Casimir bounds for Mn₉Fe₆ as a 15-site fragment of the triangular lattice

Sites 1, 3, 5, 6, 8, 10, 11, 13, 15 are Mn³⁺ (s = 2); sites 2, 4, 7, 9, 12, 14 are Fe³⁺ (s = 5/2). H = Σ J Sᵢ·Sⱼ over 26 bonds (model values, cm⁻¹):
J = 30 on 4–5, 6–7, 9–10, 11–12
J = 20 on 1–5, 3–6, 5–8, 6–8, 8–10, 8–11, 10–13, 11–15
J = 10 on 1–2, 1–4, 2–3, 2–5, 2–6, 3–7, 9–13, 10–14, 11–14, 12–15, 13–14, 14–15
J = −4 on 5–6, 10–11
Bound E₀, the lowest of its 9.1×10¹⁰ energies, by splitting H into solvable pieces.

Bounds, including those in the coupled state's steps, are rounded outwards (lower ones down, upper ones up). Gaps, the slack and its shares come from the printed numbers.

If H is a sum of pieces, E₀ is at least the sum of their lowest eigenvalues. S(A) sums the spins on the sites A, so S(A)² = Σ s(s+1) + 2Σ Sᵢ·Sⱼ. Two such spins of sizes a and b, coupled to c (written a ⊗ b → c), have S(A)·S(B) = [c(c+1) − a(a+1) − b(b+1)]/2. Images are under the 8 symmetries generated by (9 12)(10 11)(13 15), (1 3)(4 7)(5 6) and (1 13)(2 14)(3 15)(4 9)(5 10)(6 11)(7 12).

Minimizing each bond, E₀ ≥ −12×10×2×(5/2 + 1) − 8×20×2×(2 + 1) − 4×30×2×(5/2 + 1) − 2×4×2×2 = −2672. That would need S₅·S(1,2,4,8) = −2×6 − 2×7 = −26, below its minimum −20.

A star is a site with some of its neighbours. A linear program shares the couplings among stars:
  10 S₂·S(1,3,5,6) ≥ −10×(5/2)×(8 + 1) = −225; likewise S₁₄·S(10,11,13,15)
  20 S₅·S(1,4,8) ≥ −20×2×(13/2 + 1) = −300; likewise S₆·S(3,7,8), S₁₀·S(8,9,13) and S₁₁·S(8,12,15)
  10 S₄·S(1,5) ≥ −10×(5/2)×(4 + 1) = −125; likewise S₇·S(3,6), S₉·S(10,13) and S₁₂·S(11,15)
  −4 S₅·S₆ ≥ −4×2×2 = −16; likewise S₁₀·S₁₁
Pairs in several pieces get their full J: 20 + 10 = 30 on 4–5 (and pairs equivalent by symmetry). So E₀ ≥ −2×225 − 4×300 − 4×125 − 2×16 = −2182. No weights do better: ⟨Sᵢ·Sⱼ⟩ = −6.25 on 1–2; −5.75 on 1–4; −4 on 1–5; −5 on 2–5; −6.75 on 4–5; 4 on 5–6; −4.25 on 5–8 (and images) obeys all such inequalities at this energy. But it makes S(1,4,5)² = 20.75 + 2×(−5.75 − 4 − 6.75) = −12.25, below its minimum 0.75.

Adding triangles:
  5 S(1,2,5)² ≥ 5×(1/2)×(3/2) = 3.75; likewise S(2,3,6)², S(10,13,14)² and S(11,14,15)²
  5 S(1,4,5)² ≥ 5×(1/2)×(3/2) = 3.75; likewise S(3,6,7)², S(9,10,13)² and S(11,12,15)²
  20 S₅·S(4,8) ≥ −20×2×(9/2 + 1) = −220; likewise S₆·S(7,8), S₁₀·S(8,9) and S₁₁·S(8,12)
  −4 S₅·S₆ ≥ −4×2×2 = −16; likewise S₁₀·S₁₁
Pairs in several pieces get their full J: 2×10 = 20 on 1–5; 20 + 10 = 30 on 4–5 (and pairs equivalent by symmetry). Subtract the squares' s(s+1) terms, 80×6 + 40×8.75 = 830. So E₀ ≥ 4×3.75 + 4×3.75 − 4×220 − 2×16 − 830 = −1712. Bicliques such as S(1,5)·S(2,4) gain nothing.

S(A)², S(B)² and S(A)·S(B) commute, so mixed pieces are solvable too, bonded or not:
  10.5 S₅·S(1,2,4,8) + 1.5 S(1,2,4,8)² is least at 2 ⊗ 7 → 5: 10.5×(−16) + 1.5×56 = −84 [4 images]
  −3 S₈·S(1,2,4,5) + 1.5 S(1,2,4,5)² is least at 2 ⊗ 2 → 4: −3×4 + 1.5×6 = −3 [4 images]
  12.5 S₈·S(5,6,10,11) ≥ −12.5×2×(8 + 1) = −225
  4 S(1,5)·S(2,4) + 3.25 S(1,5)² + 0.75 S(2,4)² is least at 3 ⊗ 5 → 2: 4×(−18) + 3.25×12 + 0.75×30 = −10.5 [4 images]
  −7.5 S₂·S(4,5) + 6.25 S(4,5)² is least at 5/2 ⊗ 3/2 → 4: −7.5×3.75 + 6.25×3.75 = −4.6875 [4 images]
  −4 S₅·S₆ ≥ −4×2×2 = −16; likewise S₁₀·S₁₁
Pairs in several pieces get their full J: 4 + 2×3 = 10 on 1–2, 1–4; 10.5 + 6.5 + 3 = 20 on 1–5; 3 − 3 = 0 on 1–8, 4–8; 2×3 + 1.5 − 7.5 = 0 on 2–4; 10.5 + 4 + 3 − 7.5 = 10 on 2–5; 2×3 − 2×3 = 0 on 2–8; 12.5 + 10.5 + 4 + 3 = 30 on 4–5; 12.5 + 10.5 − 3 = 20 on 5–8 (and pairs equivalent by symmetry). Subtract the squares' s(s+1) terms, 75×6 + 55×8.75 = 931.25. So E₀ ≥ −4×84 − 4×3 − 225 − 4×10.5 − 4×4.6875 − 2×16 − 931.25 = −1597.

Any state's mean energy bounds E₀ from above. A collinear state with 2, 4, 7, 8, 9, 12, 14 down frustrates 1–5, 3–6, 10–13, 11–15 and gives −4×150 − 4×80 − 12×50 − 2×16 + 4×80 = −1232. In a coupled state Sᵢ acts as gᵢS(A) (projection theorem), with g = 1 at first. Joining A to B adds the energy K times the product S(A)·S(B), where K = Σ J gᵢgⱼ over the bonds between them:
  Align S(1,10,13) to 6: g = 1/3, inner bonds 20×4 = 80.
  Align S(2,4,8) to 7: g = 2/7 for s = 2 and 5/14 for s = 5/2.
  Align S(3,11,15) to 6: g = 1/3, inner bonds 20×4 = 80.
  S(2,4,8) with S₅, 7 ⊗ 2 → 5: product (30 − 56 − 6)/2 = −16, K = 10×(5/14) + 30×(5/14) + 20×(2/7) = 20, energy −320; g scales by (56 − 16)/30 = 4/3 and −1/3.
  S(2,4,5,8) with S₇, 5 ⊗ 5/2 → 15/2: product (63.75 − 30 − 8.75)/2 = 12.5, K = 0, energy 0; g scales by (30 + 12.5)/63.75 = 2/3 and 1/3.
  S(3,11,15) with S₁₂, 6 ⊗ 5/2 → 7/2: product (15.75 − 42 − 8.75)/2 = −17.5, K = 30×(1/3) + 10×(1/3) = 40/3, energy −700/3; g scales by (42 − 17.5)/15.75 = 14/9 and −5/9.
  S(2,4,5,7,8) with S₆, 15/2 ⊗ 2 → 11/2: product (35.75 − 63.75 − 6)/2 = −17, K = 10×(20/63) − 4×(−2/9) + 30×(1/3) + 20×(16/63) = 134/7, energy −2278/7; g scales by (63.75 − 17)/35.75 = 17/13 and −4/13.
  S(2,4…8) with S₁₄, 11/2 ⊗ 5/2 → 8: product (72 − 35.75 − 8.75)/2 = 13.75, K = 0, energy 0; g scales by (35.75 + 13.75)/72 = 11/16 and 5/16.
  S(2,4…8,14) with S(3,11,12,15), 8 ⊗ 7/2 → 9/2: product (24.75 − 72 − 15.75)/2 = −31.5, K = 10×(935/3276)×(14/27) + 20×(−11/52)×(14/27) + 10×(187/624)×(14/27) + 20×(187/819)×(14/27) + 2×10×(5/16)×(14/27) > 6.4486, energy < −203.13; g scales by (72 − 31.5)/24.75 = 18/11 and −7/11.
  S(2…8,11,12,14,15) with S₉, 9/2 ⊗ 5/2 → 7: product (56 − 24.75 − 8.75)/2 = 11.25, K = 0, energy 0; g scales by (24.75 + 11.25)/56 = 9/14 and 5/14.
  S(1,10,13) with S(2…9,11,12,14,15), 6 ⊗ 7 → 1: product (2 − 42 − 56)/2 = −48, K > 9.4380, energy < −453.02.
So E₀ ≤ 2×80 − 320 − 700/3 − 2278/7 − 203.13 − 453.02 < −1374.9, with S = 1.

method | certified E₀ | relative gap to −1474.0
26 bonds | ≥ −2672.0 | 81%
+ 157 stars | ≥ −2182.0 | 48%
+ 12 triangles | ≥ −1712.0 | 16%
+ 10 bicliques | ≥ −1712.0 | 16%
19 pieces as above | ≥ −1597.0 | 8.3%
best mixed pieces found on pairs, ≤ 6 connected sites, stars or bicliques (0.4 s) | ≥ −1593.0 | 8.1%
SDP, ⟨O†O⟩ ≥ 0 for O linear in the spins (26 moments, <0.1 s) | ≥ −1854.4 | 26%
SDP, O quadratic (957 moments, 2 s) | ≥ −1486.2 | 0.83%
collinear | ≤ −1232.0 | 16%
coupled | ≤ −1374.9 | 6.7%
matrix-product state (80 multiplets kept, S = 5, 10 s) | ≤ −1474.0 | 0

Uncertified ⟨Sᵢ·Sⱼ⟩, averaged over images, in the matrix-product state (coupled state in brackets): −5.20 (−4.96) on 1–2, −3.09 (−5.31) on 1–4, 0.96 (3.70) on 1–5, −3.48 (−5.37) on 2–5, −6.03 (−5.73) on 4–5, 3.35 (3.59) on 5–6, −4.13 (−4.12) on 5–8. The last split's slack, −1474 + 1597 = 123, divides among its pieces by how far their means in that state (from unrounded correlations) exceed their minima:
piece | mean | minimum | share with images
−7.5 S₂·S(4,5) + 6.25 S(4,5)² | 3.7 | −4.6875 | 27%
10.5 S₅·S(1,2,4,8) + 1.5 S(1,2,4,8)² | −78.0 | −84 | 20%
4 S(1,5)·S(2,4) + 3.25 S(1,5)² + 0.75 S(2,4)² | −5.0 | −10.5 | 18%
−3 S₈·S(1,2,4,5) + 1.5 S(1,2,4,5)² | 1.9 | −3 | 16%
12.5 S₈·S(5,6,10,11) | −206.3 | −225 | 15%
−4 S₅·S₆ | −13.4 | −16 | 4%